Weighted clusters for the spin-1/2 ring-exchange model on the octahedral lattice, K = −0.2

Spins 1/2 sit on the infinite octahedral lattice (corner-sharing octahedra, as the anions of a cubic perovskite). Its 3D cell has three sites (A1 to A3), and A2(−1,0,0) is A2 shifted by (−1,0,0) cells. Each cell's twelve bonds are equivalent, with J = 1: A1–A2, A1–A2(−1,0,0), A1–A2(0,0,1), A1–A2(−1,0,1), A1–A3, A1–A3(−1,0,0), A1–A3(0,1,0), A1–A3(−1,1,0), A2–A3, A2–A3(0,1,0), A2–A3(0,0,−1), A2–A3(0,1,−1).
H = Σ J Sᵢ·Sⱼ + K Σ R counts each bond once, with K = −0.2 and ħ = 1. Each cell has a term R on the rings A1–A2–A1(1,0,0)–A2(0,0,1), A1–A3–A1(1,0,0)–A3(0,1,0) and A2–A3–A2(0,0,1)–A3(0,1,0). It is the cyclic permutation of the four spins plus its inverse. Bound the ground-state energy per site, e.

Bounds are rounded outwards (lower ones down, upper ones up), and a tiny safety margin can shift even round values. Unless stated otherwise, gaps and percentages come from the printed numbers.

Let c be the mean of ⟨S·S⟩ over the bonds and r that of ⟨R⟩ over the rings. Then e = 4c − 0.2 r. One bond has S·S = −3/4, 1/4 at total spin 0, 1, with levels −0.75, 0.25. R lies between −2 and 2. Term by term, e ≥ −4 × 0.75 − 0.4 = −3.4000.

Any state bounds e from above. These repeat a unit along the given cell vectors, perhaps with commuting or disjoint gates on top, so that interval arithmetic can evaluate them on the infinite lattice.
optimized unit | repeated by | e ≤
three unentangled spins | (1,0,0) (0,1,0) (0,0,1) | −0.525 + 10⁻⁶
one 12-site cluster | (1,0,1) (1,0,−1) (0,2,0) | −0.6227
one 12-site cluster joined by three 4-site gates | (1,0,1) (1,0,−1) (0,2,0) | −0.6609

For Anderson's cluster bound, spread one cell's total couplings, 12 for c and −0.6 for r, over the matching terms in a cluster, to make an operator W. Averaged over its symmetry copies, ⟨W⟩ = 3e in the ground state, so e ≥ λ/3 for its lowest eigenvalue λ. The weights can be tuned, and other terms added with weights that cancel over equivalent places, since neither changes that average. These are six of 43 clusters tried with tuned weights, each the best trade-off of bound and simplicity in its size range, except V, picked as a weaker contrast:
I, A1 with four of its eight neighbours: A1, A2(−1,0,0), A3(−1,0,0), A3(−1,1,0), A2(−1,0,1)
II, a triangle with five of its 15 neighbours: A1, A2, A3, A2(0,0,1), A1(1,0,0), A3(0,1,0), A1(0,0,−1), A3(0,0,−1)
III, A1 with its eight neighbours and two further sites: A1, A2, A3, A2(−1,0,0), A2(0,0,1), A3(−1,0,0), A3(0,1,0), A2(−1,0,1), A3(−1,1,0), A1(1,0,0), A1(−1,0,0)
IV, a square with eight of its 18 neighbours and one further site: A1, A2, A1(1,0,0), A2(0,0,1), A1(0,0,−1), A1(1,0,−1), A2(0,0,−1), A3, A3(0,1,0), A3(0,0,−1), A3(0,1,−1), A2(1,0,0), A2(−1,0,0)
V, A1 with its eight neighbours and four further sites: A1, A2, A3, A2(−1,0,0), A2(0,0,1), A3(−1,0,0), A3(0,1,0), A2(−1,0,1), A3(−1,1,0), A1(0,1,0), A1(0,−1,0), A1(0,0,1), A1(0,0,−1)
VI, a square with two of its 18 neighbours and ten further sites: A1, A2, A1(1,0,0), A2(0,0,1), A3, A3(0,1,0), A1(0,1,0), A1(0,−1,0), A2(0,1,0), A2(0,−1,0), A1(1,1,0), A1(1,−1,0), A2(0,1,1), A2(0,−1,1), A3(0,−1,0), A3(0,2,0)

The table has certified lower bounds on e, with the number of free weights in brackets. The gap is from a row's best bound to the best trial state's energy, relative to 0.6109, that state's depth below the infinite-temperature energy −0.05.
cluster | sites | bonds | equal weights | tuned weights | added pair terms | added four-site terms | gap | seconds
I | 5 | 8 | −1.4001 | −1.0667 (1) | none free | none free | 66% | <0.1
II | 8 | 15 | −1.1334 | −1.0382 (9) | −1.0382 (11) | −0.9921 (60) | 54% | 0.4
III | 11 | 24 | −1.0134 | −0.8802 (3) | −0.8598 (4) | −0.8551 (10) | 32% | 0.7
IV | 13 | 28 | −1.0810 | −0.8801 (7) | −0.8593 (16) | −0.8488 (154) | 31% | 48
V | 13 | 24 | −1.2919 | −1.0662 (2) | −1.0435 (4) | −1.0244 (14) | 60% | 3
VI | 16 | 36 | −1.0139 | −0.8651 (7) | −0.8402 (11) | not run | 29% | 17
On VI, tuned weights close 42% of the gap from −1.0139 and added pair terms 7.1%. The 11 sites of III beat the 13 of V by 0.1693.

Number the sites of VI from 1 to 16. Each row's terms share its weight evenly.
for | terms | equal weight | mean in a ground state of that W | tuned weight
c | 1–2, 1–4, 2–3, 3–4 | 4/3 | −0.452 | 1.138
c | 1–5, 1–6, 2–5, 2–6, 3–5, 3–6, 4–5, 4–6 | 8/3 | −0.024 | 4.582
c | 5–8, 5–10, 5–12, 5–14, 6–7, 6–9, 6–11, 6–13 | 8/3 | −0.133 | 4.017
c | 7–9, 7–13, 8–10, 8–14, 9–11, 10–12, 11–13, 12–14 | 8/3 | −0.231 | 1.411
c | 7–16, 8–15, 9–16, 10–15, 11–16, 12–15, 13–16, 14–15 | 8/3 | −0.135 | 0.852
r | 1–2–3–4 | −1/15 | 2.000 | 0.065
r | 1–5–3–6, 2–5–4–6 | −2/15 | 1.100 | −0.353
r | 7–6–11–16, 8–15–12–5, 9–6–13–16, 10–15–14–5 | −4/15 | 1.873 | −0.37
r | 7–9–11–13, 8–10–12–14 | −2/15 | 2.000 | 0.058
Equal weights let c be −0.452 on 1–2 but −0.024 on the equivalent 1–5. Tuning gives these two terms the weights 0.28 and 0.57, and both means become −0.158 in a mixture of the tuned W's lowest states. For total Sᶻ = 0, 1, 2, 3, 4, W's lowest levels are −2.5955, −2.5955, −2.5955, −2.5941, −2.5872, and no other sector goes below the least of them. With these rounded weights, interval Cholesky factorization proves W ≥ −2.5956, so e ≥ −0.8652. The table's −0.8651 comes from a separate certificate, with the weights tuned to seven decimals.

That optimum still tells apart operators that the lattice makes equivalent. Added terms equalize the sets (a) and (b) in turn.
set | added terms | mean just before its turn | weight
(a) | S·S on 1–3, 2–4 | 0.250 | 0.456
(a) | S·S on 5–6 | 0.152 | −0.398
(a) | S·S on 5–15, 6–16 | 0.155 | −0.53
(a) | S·S on 7–11, 8–12, 9–13, 10–14 | 0.250 | 0.472
(b) | S·S on 1–15, 1–16, 2–15, 2–16, 3–15, 3–16, 4–15, 4–16 | −0.096 | −0.158
(b) | S·S on 5–7, 5–9, 5–11, 5–13, 6–8, 6–10, 6–12, 6–14 | −0.051 | 0.158
The nine earlier weights are now 1.048, 4.451, 4.538, 1.474, 0.489, 0.056, −0.356, −0.345, 0.045. With this rounding, W ≥ −2.5209, so e ≥ −0.8403, a gain of 0.0249. With unrounded weights, the two steps bring 95% and 5% of the gain. The table's −0.8402 comes from a separate certificate, with the weights tuned to seven decimals.

The best lower bound is the table's entry for VI with added pair terms, whose certificate isn't printed. So −0.8402 ≤ e ≤ −0.6609, which is 0.1359 to 0.3152 below the unentangled state's −0.525. Diagonalizing 18 sites with periods (1,1,−1) (1,0,2) (1,−1,−1) gives an uncertified −0.7826.
uncertified mean | optimum of cluster VI | best trial state | difference × coefficient in e
c | −0.1573 | −0.1303 | 0.1080
r | 1.0547 | 0.6977 | 0.0714
The last column adds up to 0.1794, which differs from cluster VI's gap of 0.1793 owing to rounding.

Retuning cluster IV, without added terms, at other values of K gives these bounds, beside its uncertified means:
K | e ≥ | c | r
−0.8 | −1.6707 | −0.14 | 1.38
−0.6 | −1.3976 | −0.15 | 1.35
−0.4 | −1.1312 | −0.15 | 1.30
0 | −0.7704 | −0.19 | −0.75
0.2 | −0.9682 | −0.19 | −1.09
0.6 | −1.4212 | −0.18 | −1.15
Used as a trial state at another K, the original ground state has energy e + (r)(K + 0.2), which can't be below that row's bound. Since e ≤ −0.6609, K = 0 gives r ≥ (−0.7704 + 0.6609)/0.2 ≥ −0.548 and K = −0.8 gives r ≤ (−1.6707 + 0.6609)/(−0.6) ≤ 1.683.